He⁺ in an anisotropic trap, odd in z: finding a lower bound with a short, complete proof

An electron moves at distance r from a charge 2 fixed at the origin, and at distance ρ from the z axis. A harmonic trap centred on the origin has frequency 2 along z and 0.6 across. E is the lowest level with angular momentum 0 about the z axis that is odd in z. In atomic units
  H = −∇²/2 + V, with V = −2/r + 9ρ²/50 + 2z².
A large variational calculation gives a computed E, which guides the searches but is not used in the proofs. The task is to prove a lower bound without a basis set, and to find an upper bound.

The configurations are 0 ≤ ρ ≤ r, and V = −2/r + 2r² − 91ρ²/50. The lowest state is unique and has no nodes beyond those that its symmetry forces, so it is χ times a function of r and ρ, where χ = z. As ∇²χ = 0, ∇²(χf) = χΔf, where Δf = ∇²f + 2∇χ·∇f/χ. Then
  |∇r|² = 1, |∇ρ|² = 1, ∇r·∇ρ = ρ/r, Δr = 4/r, Δρ = 1/ρ.

The local energy of φ = χ exp(−S) is
  W = Hφ/φ = V + ΔS/2 − |∇S|²/2.
For any state ψ of this form, integration by parts gives ⟨ψ|H − W|ψ⟩ = ∫|∇ψ − ψ∇φ/φ|²/2 ≥ 0, so E ≥ inf W (Barta's inequality). Here S must be finite inside the region. It may have cusps, but no kink across a surface, which would add a delta function to W. To be checked by hand, the proof must be short, so allow at most 20 terms in the numerator of W minus a constant, as one fraction in r and ρ. Limits are for ε → 0⁺. Proved bounds are rounded outwards.

A beam search adds simple terms to S one at a time, within that limit, with constants sized from the variational calculation. At each step it keeps up to three forms of S, judged by their gap to the computed E and the length of the numerator, and in all it tries about 160. The steps below retrace the start of the winning form, and show in hindsight that all but the last fall short of the final bound. Each new term is compared with others that are picked afterwards, from those that do clearly worse, or from the best few of those that are too long for the search.

Start with S = αr, for which
  W = 2(α − 1)/r − α²/2 + 2r² − 91ρ²/50.
A search over simple configurations finds one that bounds inf W from above.
  At r = 1, ρ = 1 (perpendicular to the axis), W is W₁ = −α²/2 + 2α − 91/50.
So inf W ≤ W₁ = 9/50 − (α − 2)²/2. Whatever the coefficients, that is at most 0.2.

Some candidates for a term βf, with all the coefficients optimized (computed):
  f | terms in the numerator | best β | inf W
  r² − ρ² | 6 | 0.48 | 1.38
  ρ³/(0.5 + r)² | 32 | −0.69 | 1.00
  ρ | 6 | no gain (meaning under about 1% of what is left to gain)
  ln(2 + ρ) | 12 | no gain
  ρ³/r² | 9 | −0.41 | 0.89
Another candidate within the limit, r(r² − ρ²)/(0.5 + r), does better at this step. But the winning form has f = r² − ρ², for which Δf = 6, so that S = αr + β(r² − ρ²) and
  W = 2(α − 1)/r + 3β + 2r² − (100β² + 91)ρ²/50 − (α + 2βr)²/2 + 2βρ²(α + 2βr)/r.
A search over simple configurations finds a few that bound inf W from above.
  At r = 1, ρ = 0 (along the axis), W is W₁ = −α²/2 − 2αβ − 2β² + 2α + 3β.
  At r = 1, ρ = 1 (perpendicular to the axis), W is W₂ = −α²/2 + 2α + 3β − 91/50.
So inf W ≤ 2W₁/3 + W₂/3 = −α²/2 − 4αβ/3 − 4β²/3 + 2α + 3β − 91/150 = 1747/1200 − (3α + 4β − 6)²/18 − (8β − 3)²/144. Whatever the coefficients, that is at most 1.46.

Some candidates for a term γf, with all the coefficients optimized (computed):
  f | terms in the numerator | best γ | inf W
  (r² − ρ²)/(2 + r)² | 22 | −2.1 | 1.54
  ρ³/r | 13 | −0.018 | 1.39
  r² | 6 | 0.22 | 1.56
Another candidate within the limit, ρ²/(2 + r), does better at this step. But the winning form has f = r², for which Δf = 10, so that S = αr + β(r² − ρ²) + γr².
The winning form has one more term, (r² − ρ²)/(2 + r), which raises inf W to about 1.732 (computed). But no short proof is found beyond this step, so stop here.
This step's optimum has α ≈ 1.00, β ≈ 0.518 and γ ≈ 0.222. To leave room to round the coefficients, aim for E ≥ 1.54.

Round the coefficients to fractions one at a time, optimizing the rest again. Repeat with larger denominators, and keep the shortest proof found. With S = r + 21(r² − ρ²)/40 + 9r²/40,
  ∂S/∂r = 1 + 3r/2
  ∂S/∂ρ = −21ρ/20
  ΔS = 4/r + 27/5
Multiply W − 1.54 by D = 800r, which is positive, one part at a time:
  D(V − 1.54) = −1600 − 1232r + 1600r³ − 1456rρ²
  DΔS/2 = 1600 + 2160r
  D|∇S|²/2 = 100r(2 + 3r)² − 420ρ²(2 + 3r) + 441rρ²
    = 400r + 1200r² − 840ρ² + 900r³ − 819rρ²
  N = D(W − 1.54) = 528r − 1200r² + 840ρ² + 700r³ − 637rρ²
Put ρ = rv, with r ≥ 0 and 0 ≤ v ≤ 1. Then
  N = rN₁
  N₁ = 528 − 1200r + 700r² + 840rv² − 637r²v²
    Its terms come closest to cancelling near r = 2.9, v² = 1, so try simple squares, including some that are small there, and choose among them by linear programming:
    = 25(1 − v²)(3 − 4r)² + 300(1 − r)²(1 − v²) + 27v²(3 − r)² + 9v²(11 − 4r)²/4 + 3 + 39v²/4
In the final forms, every term is a product of squares and of factors that are nonnegative in the allowed ranges, so W ≥ 1.54 everywhere, and E ≥ 1.54.

For an upper bound, try ψ = χP exp(−S), with S = αr and P a polynomial. With the parameters optimized (computed), a constant polynomial gives 2.136. Add up to three more terms, one at a time, for as long as each closes at least 5% of the gap to the computed E and leaves the working short.
For the first of them, eight candidates are tried. The best, and a few of those that do clearly worse, would give:
  ρ²: 2.002
  r²: 1.935
  ρ⁴: 2.135
  r: 1.966
Keep r².
The other seven are tried for the next term, and are listed in the same way:
  r: 1.935
  r³: 1.927
  ρ²: 1.866
  ρ⁴: 1.791
Keep ρ⁴.
The other six are tried for the next term, and are listed in the same way:
  r³: 1.782
  rρ²: 1.790
  ρ²: 1.791
  r⁴: 1.776
  r: 1.790
Keep r⁴.

Take S = 15r/4 and P = 2 + 12r² + 7ρ⁴ − 2r⁴. By the variational principle E ≤ ⟨WP² + |∇P|²/2⟩/⟨P²⟩, where ⟨X⟩ is the mean of X with weight |χ|² exp(−2S). Here
  W = V + ΔS/2 − |∇S|²/2 = 11/(2r) − 225/32 + 2r² − 91ρ²/50
  P² = 4 + 48r² + 136r⁴ + 28ρ⁴ − 48r⁶ + 168r²ρ⁴ + 4r⁸ − 28r⁴ρ⁴ + 49ρ⁸
  |∇P|²/2 = 288r² − 192r⁴ + 672ρ⁴ + 32r⁶ − 224r²ρ⁴ + 392ρ⁶
Averaged over directions with weight |χ|², ρ² → 2r²/5, ρ⁴ → 8r⁴/35, ρ⁶ → 16r⁶/105, ρ⁸ → 128r⁸/1155 and ρ¹⁰ → 256r¹⁰/3003. The radial integral has the weight r⁴, with r from 0 to ∞. Every integrand is then a polynomial times an exponential, and ∫rⁿ exp(−kr) = n!/kⁿ⁺¹.
With the exact means, ⟨P²⟩ ≈ 103.09 and ⟨WP² + |∇P|²/2⟩ ≈ 183.23, which proves E ≤ 1.778.

Together, 1.54 ≤ E ≤ 1.778, a window of 0.238.